Twisting H₈⁷⁺

In shape I: Nucleus 1 (charge 1) is at (0,0,1.4); nucleus 2 (charge 1) is at (0,0,−1.4); nuclei 3–5 (charge 1) are at height z = 2.52, 2.8 from the z axis, at azimuths 0°, 120° and 240°; nuclei 6–8 (charge 1) are at height z = −2.52, 2.8 from the z axis, at azimuths 0°, 120° and 240°. They are held fixed. The last azimuths are increased by 20° in II, 40° in III and 60° in IV. An electron in ℝ³ has H = −½Δ − Σ Zᵢ/rᵢ in atomic units, Zᵢ being the 8 charges and rᵢ its distances to them. How do I, II, III and IV rank by the ground energy E, and by E + U with the nuclear repulsion U?

Bounds are rounded outwards (lower ones down, upper ones up). Differences and the percentage come from the printed bounds.

First, each one's point group, its repulsion, and the upper bound from an atomic orbital exp(−Zᵢrᵢ) on the best site:
I (D₃h): U = 1/2.8 + 6/√9.0944 + 6/√23.2064 + 6/√23.52 + 3/5.04 + 6/√48.9216 is in [6.282492, 6.282493]. Site 1 feels the potential 1/2.8 + 3/3.02 + 3/4.82 ≈ 1.97, and gives E ≤ −2.45.
II (D₃): U = 1/2.8 + 6/√9.0944 + 6/√23.2064 + 6/√23.52 + 3/5.132954 + 3/6.618490 + 3/7.286506 is in [6.278879, 6.278880]. Site 1 is as in I.
III (D₃): U = 1/2.8 + 6/√9.0944 + 6/√23.2064 + 6/√23.52 + 3/5.391662 + 3/6.193448 + 3/7.471009 is in [6.271775, 6.271776]. Site 1 is as in I.
IV (D₃d): U = 1/2.8 + 6/√9.0944 + 6/√23.2064 + 6/√23.52 + 6/√33.2416 + 3/√56.7616 is in [6.268282, 6.268283]. Site 1 is as in I.

By Lieb's monotonicity theorem, E can't fall if none of the 28 distances shrinks. No matching of equal nuclei does that for any two of I, II, III and IV.

Write E = −k²/2. Relative to −½Δ + k²/2, each k/rᵢ has the eigenvalue 1/n on the nth shell of Sturmians (hydrogen orbitals with exponent k) about its site. Raising these to 1/(N+1) past shell N can only strengthen the attraction, and dropping them only weaken it, so finite matrices enclose E (Birman–Schwinger). The table has these enclosures, and how many of the 6 pairs they order.
N | I | II | III | IV | by E | by E+U | time
2 | [−5.56, −1.12] | [−5.56, −1.12] | [−5.56, −1.12] | [−5.56, −1.12] | 0 | 0 | 70 ms
4 | [−3.02, −1.86] | [−3.02, −1.86] | [−3.02, −1.86] | [−3.02, −1.86] | 0 | 0 | 60 ms
6 | [−2.63, −2.38] | [−2.63, −2.38] | [−2.63, −2.38] | [−2.63, −2.38] | 0 | 0 | 0.1 s
8 | [−2.577, −2.514] | [−2.577, −2.514] | [−2.577, −2.514] | [−2.577, −2.514] | 0 | 0 | 0.2 s
12 | [−2.560, −2.544] | [−2.560, −2.544] | [−2.560, −2.544] | [−2.560, −2.544] | 0 | 0 | 1.4 s

N = 12 leaves open I/II, I/III, I/IV, II/III, II/IV, III/IV in E, and I/II, I/III, I/IV, II/III, II/IV, III/IV in E + U. The ground state is invariant under its point group, and the same shells give a floor ρ under the second invariant level. So an invariant Gaussian trial function with variance σ² has Temple's E ≥ ⟨H⟩ − σ²/(ρ − ⟨H⟩).
I: 136 functions (19 s) give E ≤ ⟨H⟩ ≤ −2.5540610 and σ² ≤ 1.67×10⁻⁵; with ρ = −1.95, E(I) ≥ −2.5540610 − 1.67×10⁻⁵/0.604061 ≥ −2.554089.
II: 170 functions (21 s) give E ≤ ⟨H⟩ ≤ −2.5539823 and σ² ≤ 1.66×10⁻⁵; with ρ = −1.94, E(II) ≥ −2.5539823 − 1.66×10⁻⁵/0.6139823 ≥ −2.554010.
III: 170 functions (20 s) give E ≤ ⟨H⟩ ≤ −2.5538268 and σ² ≤ 1.71×10⁻⁵; with ρ = −1.94, E(III) ≥ −2.5538268 − 1.71×10⁻⁵/0.6138268 ≥ −2.553855.
IV: 136 functions (21 s) give E ≤ ⟨H⟩ ≤ −2.5537501 and σ² ≤ 1.76×10⁻⁵; with ρ = −1.94, E(IV) ≥ −2.5537501 − 1.76×10⁻⁵/0.6137501 ≥ −2.553779.

With the best bounds above, the differences in E are II − I in [0.000051, 0.000107], III − II in [0.000127, 0.000184] and IV − III in [0.000047, 0.000105]. So I < II < III < IV. The widest enclosure is 10% of the least difference between I and IV, 0.000282. The differences in E + U are III − IV in [0.003387, 0.003447], II − III in [0.006919, 0.006978] and I − II in [0.003505, 0.003563]. So IV < III < II < I.